The saturation field of the spin-(1, ½) XXZ bond-alternating chain with single-ion anisotropy

Each cell n ∈ ℤ has spins aₙ and bₙ of lengths 1 and ½ (ħ = 1), and

H = H₀ − h Sᶻ_total, with H₀ = Σₙ [−(aˣₙbˣₙ + aʸₙbʸₙ) − 3 aᶻₙbᶻₙ + bˣₙaˣₙ₊₁ + bʸₙaʸₙ₊₁ + 3 bᶻₙaᶻₙ₊₁ + (aᶻₙ)²].

Bracket h_sat, the least h at which the polarized state is a ground state.

Bounds and percentage ranges are rounded outwards (lower ends down, upper ends up). Excesses come from the printed numbers.

The polarized state has ⟨H₀⟩ = −3 × 1/2 + 3 × 1/2 + 1 = 1 per cell. A magnon (one spin lowered by a step) of momentum k costs an eigenvalue of h + T, where the Hermitian matrix T has

T_aa = −1, T_bb = 0, T_ab = √2 (−0.5 + 0.5 e^(−ik)).

With u = cos k, det(h + T) = h² − h + u − 1. This is h(h − 1) at k = 0 and (h − 2)(h + 1) at k = π. Over all k, the largest root in h occurs at k = π. Below it a magnon lowers the energy, so h_sat ≥ h₁ = 2, where det(h + T) = u + 1.

For each spin let ν = s − Sᶻ and β = S⁺/√(2s). Then, summing the quadratic form over sites, H = const + β†(h + T)β + V, with

V = Σₙ [−3 ν(aₙ)ν(bₙ) + 3 ν(bₙ)ν(aₙ₊₁) + (h + 1) ν(aₙ)(ν(aₙ) − 1)/2].

At h = 2, with |A|² = A†A, β†(h + T)β = Σₙ [(1/4) |a⁺ₙ − 2b⁺ₙ|² + (1/4) |2b⁺ₙ + a⁺ₙ₊₁|²]. Magnons attract through ν(aₙ)ν(bₙ), so h₁ might not suffice.

N magnons that change H₀ by E prove h_sat ≥ −E/N. A site named twice is lowered twice. On Bloch sums of the magnon pairs a₁a₁, a₁b₁, a₁a₂ and b₁b₂ with momentum 0, H₀ changes by [[0, −0.5√2, 0, 0], [−0.5√2, −4, 0.5√2, 0.5√2], [0, 0.5√2, −2, 0], [0, 0.5√2, 0, 0]], with lowest level at most −4.4313, so h_sat ≥ 2.2156, above h₁. Each row below limits the span from the first magnon to the last, in sites ordered a₁, b₁, a₂, …, which cramps the larger N.

N | greatest span | states | momentum | mean span | h_sat ≥ | above h₁?
2 | 48 | 97 | 0 | 1.3 | 2.2729 | yes
3 | 24 | 600 | π | 5.4 | 2.1962 | yes
4 | 12 | 644 | 0 | 7.1 | 2.2695 | yes
5 | 8 | 404 | π | 7.1 | 2.1890 | yes
6 | 6 | 144 | 0 | 5.0 | 2.0672 | yes

The two magnons favour a₁b₁ (77%), a₁a₂ (12%) and b₁b₂ (3.6%), with the rest spread over other configurations.

From above, H is the sum of the translates of

K = −(aˣ₁bˣ₁ + aʸ₁bʸ₁) − 3 aᶻ₁bᶻ₁ + bˣ₁aˣ₂ + bʸ₁aʸ₂ + 3 bᶻ₁aᶻ₂ + (1/2) [(aᶻ₁)² + (aᶻ₂)²] − h[(1/2) (aᶻ₁ + aᶻ₂) + bᶻ₁],

whose polarized state lies below all its states with 1, 2, 3 and 4 magnons beyond h ≈ 4.245, 3.093, 1.597 and 0.919 respectively (no larger number needs more than the highest of these), so h_sat ≤ 4.245. Longer runs of sites, and added terms that cancel between translates, give these upper bounds:

best cluster tried of each length | equal shares | best terms added | excess over 2.2729 | time
a₁b₁a₂ | 4.245 | 2.384 | 4.9% | 0.05 s
b₁…a₃ | 3.153 | 2.378 | 4.6% | 0.07 s
a₁…a₃ | 3.488 | 2.312 | 1.7% | 0.1 s
a₁…b₃ | 3.543 | 2.308 | 1.5% | 0.3 s
a₁…a₄ | 3.231 | 2.290 | 0.75% | 2 s

So 2.2729 ≤ h_sat ≤ 2.290, which exceeds h₁ by 13.6 to 14.5%. The lower bound comes from the row with N = 2 and greatest span 48, and the upper from the row a₁…a₄, by separate certificates that are not printed.

With coupling g on (aᶻₙ)², and 2, 3 and 4 magnons kept within spans of only 32, 16 and 10 sites, which can understate or hide their binding:

g | h₁ | reached at | from 2 to 4 magnons | best upper bound on a₁…b₃
0.25 | (1 + √129)/8 ≈ 1.5447 | k = π | 2.0602 (N = 3) | 2.0616
0.5 | (1 + √33)/4 ≈ 1.6861 | k = π | 2.0643 (N = 3) | 2.0677
1.5 | (3 + √41)/4 ≈ 2.3508 | k = π | 2.5480 (N = 2) | 2.5844
2 | 1 + √3 ≈ 2.7321 | k = π | 2.8473 (N = 2) | 2.8859
3 | (3 + √17)/2 ≈ 3.5616 | k = π | 3.5685 (N = 2) | 3.5881